Bazley's bounds for two anyons with statistics parameter 3/4 in a trap, with inverse-quartic repulsion

Two anyons in a plane gain the phase exp(iπα), α = 3/4, on exchange, and their wavefunction vanishes at contact. They have H = ½(p₁² + p₂² + r₁² + r₂²) + V in oscillator units, with V = 5/r⁴ at distance r. E is the lowest level with relative angular momentum α and an unexcited centre of mass.

Bounds are rounded outwards (lower ones down, upper ones up). Gaps come from the printed numbers.

Write the state as f(r) times the free r^(3/4) exp(−r²/4). On f, H = 11/4 + K + V, and means ⟨…⟩ have the weight r^(5/2) exp(−r²/2). Here Krᵏ = k rᵏ − k(k + 3/2) rᵏ⁻², so Kr² = −7 + 2r². ⟨Krᵏ⟩ = 0 gives ⟨r²⟩ = 7/2, ⟨r⁴⟩ = 77/4, ⟨r⁶⟩ = 1155/8 and ⟨r⁸⟩ = 21945/16.

K has eigenfunctions f₀ = 1 and f₁ = 1 − (2/7)r², at 0 and 2, and ⟨f₁²⟩ = ⟨1 − (4/7)r² + (4/49)r⁴⟩ = 1 − 2 + 11/7 = 4/7. If P projects on the first n, Schwarz's inequality gives Bazley's V ≥ P(PV⁻¹P)⁻¹P. K plus this smaller operator is an n × n matrix with all other levels untouched, so its levels are lower bounds. V⁻¹ = r⁴/5 needs
⟨f₀|r⁴|f₀⟩ = ⟨r⁴⟩ = 77/4
⟨f₀|r⁴|f₁⟩ = ⟨r⁴ − (2/7)r⁶⟩ = 77/4 − 165/4 = −22
⟨f₁|r⁴|f₁⟩ = ⟨r⁴ − (4/7)r⁶ + (4/49)r⁸⟩ = 77/4 − 165/2 + 3135/28 = 341/7.
Normalized, V⁻¹ ≈ [[3.850, −5.821], [−5.821, 17.05]], which is inverted before rounding.
n = 1 gives the level 5/(77/4) ≈ 0.260 < 2, so E − 11/4 ≥ 0.259.
For n = 2, inverting and adding K gives [[0.5368, 0.1833], [0.1833, 2.1212]], with lowest eigenvalue 1.329 − √(0.7922² + 0.1833²) ≈ 0.516 < 4, so E − 11/4 ≥ 0.515.

Against the weight's r^(5/2), ⟨r⁻⁴⟩ diverges, so first-order theory gives no upper bound. Here are the bounds on E − 11/4, with gaps relative to V's shift of this level, about 0.891.
n | lower | below the final upper bound
1 | 0.259 | 71%
2 | 0.515 | 42%
4 | 0.786 | 12%
8 | 0.8812 | 1.1%
16 | 0.8900 | 0.14%
32 | 0.89050 | 0.081%
The last step divides the gap by 0.14/0.081 ≈ 1.7. Inner projections and Rayleigh–Ritz on 24 powers of r, odd ones included and the trial ones starting at r (0.23 s), give 0.8912193 ≤ E − 11/4 ≤ 0.8912210. Altogether 3.6412193 ≤ E ≤ 3.6412210.